Bazley's bounds for two particles on a sphere around a magnetic monopole, with Lorentzian repulsion

Two charged particles on a sphere that is pierced evenly by five flux quanta have H = ½(π₁² + π₂²) + V, with V = 20/(0.25 + r²) along the chord r, for unit radius. The π are kinetic momenta, every Landau level is kept, and there is no Zeeman term. E is the lowest level with total angular momentum 0, whose states are spatially antisymmetric.

Bounds are rounded outwards (lower ones down, upper ones up). Gaps come from the printed numbers.

Write the state as f(r) times the free state in the lowest Landau level. On f, H = 5/2 + K + V, and means ⟨…⟩ have the weight r¹¹ on [0, 2]. Here Krᵏ = ¼k(k + 12) rᵏ − k(k + 10) rᵏ⁻², so Kr² = −24 + 7r² and Kr⁴ = −56r² + 16r⁴. ⟨Krᵏ⟩ = 0 gives ⟨r²⟩ = 24/7, ⟨r⁴⟩ = 12, ⟨r⁶⟩ = 128/3, ⟨r⁸⟩ = 768/5 and ⟨r¹⁰⟩ = 6144/11.

K has eigenfunctions f₀ = 1, f₁ = 1 − (7/24)r² and f₂ = 1 − (2/3)r² + (3/28)r⁴, at 0, 7 and 16, and ⟨f₁²⟩ = ⟨1 − (7/12)r² + (49/576)r⁴⟩ = 1 − 2 + 49/48 = 1/48 and ⟨f₂²⟩ = ⟨1 − (4/3)r² + (83/126)r⁴ − (1/7)r⁶ + (9/784)r⁸⟩ = 1 − 32/7 + 166/21 − 128/21 + 432/245 = 1/735. If P projects on the first n, Schwarz's inequality gives Bazley's V ≥ P(PV⁻¹P)⁻¹P. K plus this smaller operator is an n × n matrix with all other levels untouched, so its levels are lower bounds. V⁻¹ = (0.25 + r²)/20 needs
⟨f₀|0.25 + r²|f₀⟩ = ⟨1/4 + r²⟩ = 1/4 + 24/7 = 103/28
⟨f₀|0.25 + r²|f₁⟩ = ⟨1/4 + (89/96)r² − (7/24)r⁴⟩ = 1/4 + 89/28 − 7/2 = −1/14
⟨f₁|0.25 + r²|f₁⟩ = ⟨1/4 + (41/48)r² − (1295/2304)r⁴ + (49/576)r⁶⟩ = 1/4 + 41/14 − 1295/192 + 98/27 = 767/12096
⟨f₀|0.25 + r²|f₂⟩ = ⟨1/4 + (5/6)r² − (215/336)r⁴ + (3/28)r⁶⟩ = 1/4 + 20/7 − 215/28 + 32/7 = 0
⟨f₁|0.25 + r²|f₂⟩ = ⟨1/4 + (73/96)r² − (445/504)r⁴ + (2369/8064)r⁶ − (1/32)r⁸⟩ = 1/4 + 73/28 − 445/42 + 2369/189 − 24/5 = −1/270
⟨f₂|0.25 + r²|f₂⟩ = ⟨1/4 + (2/3)r² − (589/504)r⁴ + (157/252)r⁶ − (439/3136)r⁸ + (9/784)r¹⁰⟩ = 1091/291060.
Normalized, V⁻¹ ≈ [[0.1839, −0.02474, 0], [−0.02474, 0.1522, −0.03478], [0, −0.03478, 0.1378]], which is inverted before rounding.
n = 1 gives the level 20/(103/28) ≈ 5.437 < 7, so E − 5/2 ≥ 5.436.
For n = 2, inverting and adding K gives [[5.5585, 0.9038], [0.9038, 13.7180]], with lowest eigenvalue 9.63825 − √(4.07975² + 0.9038²) ≈ 5.460 < 16, so E − 5/2 ≥ 5.459.
For n = 3, inverting and adding K gives [[5.566, 0.960, 0.243], [0.960, 14.139, 1.803], [0.243, 1.803, 23.715]], with lowest eigenvalue 5.460 < 27, so E − 5/2 ≥ 5.459.

Rayleigh–Ritz in the same functions gives upper bounds. Here are the bounds on E − 5/2, with gaps relative to V's shift of this level, about 5.46.
n | lower | upper | gap
1 | 5.436 | 5.568 | 2.4%
2 | 5.45957 | 5.45985 | 0.0051%
4 | 5.45972446 | 5.45972514 | 1.2×10⁻⁵%
8 | 5.45972496567 | 5.45972496597 | 5.5×10⁻⁹%
Altogether 7.95972496567 ≤ E ≤ 7.95972496597.